Testing eleven moments of four fermion modes

The c are fermion operators, and n = c†c. Does any state have these means?
  (a) ⟨n₁⟩ = 0.55, ⟨n₃⟩ = 0.45, ⟨n₁n₂⟩ = 0.45, ⟨n₁n₄⟩ = 0.05, ⟨n₂n₃⟩ = 0.2, ⟨c†₁c₃⟩ = −0.4, ⟨n₁c†₂c₄⟩ = 0.15, ⟨n₂c†₁c₃⟩ = −0.4, ⟨n₃c†₁c₂⟩ = 0.1, ⟨n₃c†₁c₄⟩ = 0.1, ⟨c†₁c†₂c₄c₃⟩ = −0.3
  (b) ⟨n₁⟩ = 0.5, ⟨n₃⟩ = 0.6, ⟨n₁n₂⟩ = 0, ⟨n₁n₄⟩ = 0.3, ⟨n₂n₃⟩ = 0.4, ⟨c†₁c₃⟩ = 0.2, ⟨n₁c†₂c₄⟩ = 0, ⟨n₂c†₁c₃⟩ = −0.1, ⟨n₃c†₁c₂⟩ = 0.3, ⟨n₃c†₁c₄⟩ = −0.1, ⟨c†₁c†₂c₄c₃⟩ = 0
  (c) ⟨n₁⟩ = 0.1, ⟨n₃⟩ = 0.95, ⟨n₁n₂⟩ = 0.05, ⟨n₁n₄⟩ = 0, ⟨n₂n₃⟩ = 0.45, ⟨c†₁c₃⟩ = 0.15, ⟨n₁c†₂c₄⟩ = 0, ⟨n₂c†₁c₃⟩ = 0.15, ⟨n₃c†₁c₂⟩ = −0.15, ⟨n₃c†₁c₄⟩ = 0.15, ⟨c†₁c†₂c₄c₃⟩ = −0.15
  (d) ⟨n₁⟩ = 0.44, ⟨n₃⟩ = 0.76, ⟨n₁n₂⟩ = 0.04, ⟨n₁n₄⟩ = 0.04, ⟨n₂n₃⟩ = 0.36, ⟨c†₁c₃⟩ = −0.16, ⟨n₁c†₂c₄⟩ = −0.04, ⟨n₂c†₁c₃⟩ = −0.12, ⟨n₃c†₁c₂⟩ = 0.36, ⟨n₃c†₁c₄⟩ = −0.12, ⟨c†₁c†₂c₄c₃⟩ = 0.04

(a) For A = x₁·c†₂c₁ + x₂·c†₂c₃ + x₃·n₃ + x₄·c†₄c₁ with real x, every state has ⟨A†A⟩ = xᵀMx ≥ 0 (the G condition). Here Mᵢⱼ is the real part of ⟨Oᵢ†Oⱼ⟩, for the operators O in A. The given means are real, so the adjoint of each operator has the same mean:
  M₁₁ = ⟨n₁⟩ − ⟨n₁n₂⟩; M₁₂ = ⟨c†₁c₃⟩ − ⟨n₂c†₁c₃⟩; M₁₃ = ⟨n₃c†₁c₂⟩; M₁₄ = −⟨n₁c†₂c₄⟩
  M₂₂ = ⟨n₃⟩ − ⟨n₂n₃⟩; M₂₃ = 0; M₂₄ = −⟨c†₁c†₂c₄c₃⟩
  M₃₃ = ⟨n₃⟩; M₃₄ = ⟨n₃c†₁c₄⟩
  M₄₄ = ⟨n₁⟩ − ⟨n₁n₄⟩
With the given numbers, M = [[0.1, 0, 0.1, −0.15], [0, 0.25, 0, 0.3], [0.1, 0, 0.45, 0.1], [−0.15, 0.3, 0.1, 0.5]]. No principal 2 × 2 minor is negative. Completing squares,
  20xᵀMx = (1/5)(5x₂ + 6x₄)² + (1/2)(2x₁ + 2x₃ − 3x₄)² + (1/7)(7x₃ + 5x₄)² − (369/70)x₄².

The squared forms are independent, so a negative coefficient makes xᵀMx negative for some x, and no state has these means. For example, A = c†₂c₁ − c†₂c₃ + c†₄c₁ demands 2⟨n₁⟩ + ⟨n₃⟩ − 2⟨c†₁c₃⟩ − ⟨n₁n₂⟩ − ⟨n₁n₄⟩ − ⟨n₂n₃⟩ − 2⟨n₁c†₂c₄⟩ + 2⟨n₂c†₁c₃⟩ + 2⟨c†₁c†₂c₄c₃⟩ ≥ 0, but 2·0.55 + 0.45 − 2·(−0.4) − 0.45 − 0.05 − 0.2 − 2·0.15 + 2·(−0.4) + 2·(−0.3) = −0.05.

(b) With the given numbers, M = [[0.5, 0.3, 0.3, 0], [0.3, 0.2, 0, 0], [0.3, 0, 0.6, −0.1], [0, 0, −0.1, 0.2]]. Completing squares,
  10xᵀMx = (1/2)(3x₁ + 2x₂)² + (1/2)(x₁ + 6x₃)² + (1/2)(−x₃ + 2x₄)² − (25/2)x₃².

No state has these means: A = −n₃ + 2c†₂c₁ − 2c†₂c₃ demands 4⟨n₁⟩ + 5⟨n₃⟩ − 8⟨c†₁c₃⟩ − 4⟨n₁n₂⟩ − 4⟨n₂n₃⟩ + 8⟨n₂c†₁c₃⟩ − 4⟨n₃c†₁c₂⟩ ≥ 0, but 4·0.5 + 5·0.6 − 8·0.2 − 4·0.4 + 8·(−0.1) − 4·0.3 = −0.2.

(c) With the given numbers, M = [[0.05, 0, −0.15, 0], [0, 0.5, 0, 0.15], [−0.15, 0, 0.95, 0.15], [0, 0.15, 0.15, 0.1]]. Completing squares,
  20xᵀMx = (x₁ − 3x₃)² + (1/10)(10x₂ + 3x₄)² + (1/10)(10x₃ + 3x₄)² + (1/5)x₄².

No square has a negative coefficient, which proves nothing by itself. But the means are those of −|1100⟩ − |1010⟩ + 3|0110⟩ + 3|0011⟩ (created in the order of the modes), of squared norm 20.

(d) With the given numbers, M = [[0.4, −0.04, 0.36, 0.04], [−0.04, 0.4, 0, −0.04], [0.36, 0, 0.76, −0.12], [0.04, −0.04, −0.12, 0.4]]. Completing squares,
  25xᵀMx = (1/10)(−x₁ + 10x₂ − x₄)² + (9/110)(11x₁ + 10x₃ + x₄)² + (7/187)(17x₃ − 6x₄)² + (144/17)x₄².

The means pass, and are those of |1100⟩ + 3|1010⟩ − |1001⟩ + 3|0110⟩ − 2|0101⟩ + |0011⟩, of squared norm 25.